Three spins coupled to two boson modes

X and Z are Pauli matrices, a string is a product of them, and a₁ and a₂ annihilate bosons. Enclose the lowest eigenvalue E₀ of
  (a) H = Z₂Z₃ − X₁ − X₂ − 3X₃ + 2a₁†a₁ + (a₁ + a₁†)(Z₁ + Z₂) + a₂†a₂ + (a₂ + a₂†)(Z₂ + 2Z₃)
  (b) H = −2Z₂Z₃ − 4X₁ − X₂ − 3X₃ + a₁†a₁ + (a₁ + a₁†)(2Z₁ + 2Z₂) + 4a₂†a₂ + (a₂ + a₂†)(Z₂ + Z₃)
  (c) H = Z₂Z₃ − X₁ − X₂ − X₃ + a₁†a₁ + (a₁ + a₁†)(Z₁ + Z₂) + 4a₂†a₂ + (a₂ + a₂†)(2Z₂ + Z₃)
  (d) H = −2Z₂Z₃ − X₁ − X₂ − 2X₃ + a₁†a₁ + (a₁ + a₁†)(Z₁ + 2Z₂) + 4a₂†a₂ + (a₂ + a₂†)(Z₂ + Z₃)

Bounds are rounded outwards (lower ones down, upper ones up). Percentages come from the rounded numbers as printed.

(a) A mode of frequency ω that couples to a spin operator Q has ωa†a + (a + a†)Q = ω(a + Q/ω)†(a + Q/ω) − Q²/ω. The first term is nonnegative, and is dropped. Here Q²/ω is
  (Z₁ + Z₂)²/2 = 1 + Z₁Z₂, for a₁
  (Z₂ + 2Z₃)²/1 = 5 + 4Z₂Z₃, for a₂
so H ≥ −6 + K, with K = −3Z₂Z₃ − X₁ − X₂ − 3X₃ − Z₁Z₂. On any set of mutually anticommuting strings P, Σ⟨P⟩² ≤ 1, because the operator Σ⟨P⟩P has the mean Σ⟨P⟩² and squares to that same number. These inequalities can be added with weights. The weighted sets
  3 × {X₁, Z₁Z₂}
  1 × {X₂, Z₁Z₂}
  2 × {Z₂Z₃, X₂}
  9 × {Z₂Z₃, X₃}
add up to 11⟨Z₂Z₃⟩² + 3⟨X₁⟩² + 3⟨X₂⟩² + 9⟨X₃⟩² + 4⟨Z₁Z₂⟩² ≤ 15. By Cauchy–Schwarz, with each squared coupling divided by its coefficient in that sum,
  ⟨K⟩² ≤ 15·(9/11 + 1/3 + 1/3 + 9/9 + 1/4) = 1805/44,
so E₀ ≥ −6 − 19√55/22 ≥ −12.4049.

For an upper bound, give the spins (⟨Z⟩, ⟨X⟩) = (−0.8, 0.6), (−0.96, 0.28), (−0.96, 0.28), so that ⟨Q⟩ is −1.76 for a₁ and −2.88 for a₂. A coherent state with a = −⟨Q⟩/ω adds −⟨Q⟩²/ω, and ⟨H⟩ = (−0.96)·(−0.96) − 0.6 − 0.28 − 3·0.28 − 0.5·3.0976 − 8.2944 = −10.6416.

Hence −12.4049 ≤ E₀ ≤ −10.6416, a gap of 17% of the trial energy's depth below the mean over all spin states with no bosons (at 0).

(b) Here Q²/ω is
  (2Z₁ + 2Z₂)²/1 = 8 + 8Z₁Z₂, for a₁
  (Z₂ + Z₃)²/4 = 1/2 + (1/2)Z₂Z₃, for a₂
so H ≥ −17/2 + K, with K = −(5/2)Z₂Z₃ − 4X₁ − X₂ − 3X₃ − 8Z₁Z₂. The weighted sets
  4 × {X₁, Z₁Z₂}
  1 × {X₂, Z₁Z₂}
  2 × {Z₂Z₃, X₃}
add up to 2⟨Z₂Z₃⟩² + 4⟨X₁⟩² + ⟨X₂⟩² + 2⟨X₃⟩² + 5⟨Z₁Z₂⟩² ≤ 7. By Cauchy–Schwarz,
  ⟨K⟩² ≤ 7·((25/4)/2 + 16/4 + 1 + 9/2 + 64/5) = 7119/40,
so E₀ ≥ −21.8408.

For an upper bound, give the spins (⟨Z⟩, ⟨X⟩) = (−0.96, 0.28), (−1, 0), (−0.6, 0.8), so that ⟨Q⟩ is −3.92 for a₁ and −1.6 for a₂. Then ⟨H⟩ = −2·(−1)·(−0.6) − 4·0.28 − 3·0.8 − 15.3664 − 0.25·2.56 = −20.7264.

Hence −21.8408 ≤ E₀ ≤ −20.7264, a gap of 5.4% of the trial energy's depth below the mean over all spin states with no bosons (at 0).

(c) Here Q²/ω is
  (Z₁ + Z₂)²/1 = 2 + 2Z₁Z₂, for a₁
  (2Z₂ + Z₃)²/4 = 5/4 + Z₂Z₃, for a₂
so H ≥ −13/4 + K, with K = −X₁ − X₂ − X₃ − 2Z₁Z₂. The weighted sets
  3 × {X₁, Z₁Z₂}
  3 × {X₂, Z₁Z₂}
  2 × {X₃}
add up to 3⟨X₁⟩² + 3⟨X₂⟩² + 2⟨X₃⟩² + 6⟨Z₁Z₂⟩² ≤ 8. By Cauchy–Schwarz,
  ⟨K⟩² ≤ 8·(1/3 + 1/3 + 1/2 + 4/6) = 44/3,
so E₀ ≥ −13/4 − 2√33/3 ≥ −7.0798.

For an upper bound, give the spins (⟨Z⟩, ⟨X⟩) = (−0.96, 0.28), (−0.96, 0.28), (0, 1), so that ⟨Q⟩ is −1.92 for a₁ and −1.92 for a₂. Then ⟨H⟩ = −0.28 − 0.28 − 1 − 3.6864 − 0.25·3.6864 = −6.168.

Hence −7.0798 ≤ E₀ ≤ −6.168, a gap of 15% of the trial energy's depth below the mean over all spin states with no bosons (at 0).

(d) Here Q²/ω is
  (Z₁ + 2Z₂)²/1 = 5 + 4Z₁Z₂, for a₁
  (Z₂ + Z₃)²/4 = 1/2 + (1/2)Z₂Z₃, for a₂
so H ≥ −11/2 + K, with K = −(5/2)Z₂Z₃ − X₁ − X₂ − 2X₃ − 4Z₁Z₂. The weighted sets
  2 × {X₁, Z₁Z₂}
  2 × {X₂, Z₁Z₂}
  3 × {Z₂Z₃, X₃}
add up to 3⟨Z₂Z₃⟩² + 2⟨X₁⟩² + 2⟨X₂⟩² + 3⟨X₃⟩² + 4⟨Z₁Z₂⟩² ≤ 7. By Cauchy–Schwarz,
  ⟨K⟩² ≤ 7·((25/4)/3 + 1/2 + 1/2 + 4/3 + 16/4) = 707/12,
so E₀ ≥ −13.1758.

For an upper bound, give the spins (⟨Z⟩, ⟨X⟩) = (0.96, 0.28), (1, 0), (0.8, 0.6), so that ⟨Q⟩ is 2.96 for a₁ and 1.8 for a₂. Then ⟨H⟩ = −2·0.8 − 0.28 − 2·0.6 − 8.7616 − 0.25·3.24 = −12.6516.

Hence −13.1758 ≤ E₀ ≤ −12.6516, a gap of 4.1% of the trial energy's depth below the mean over all spin states with no bosons (at 0).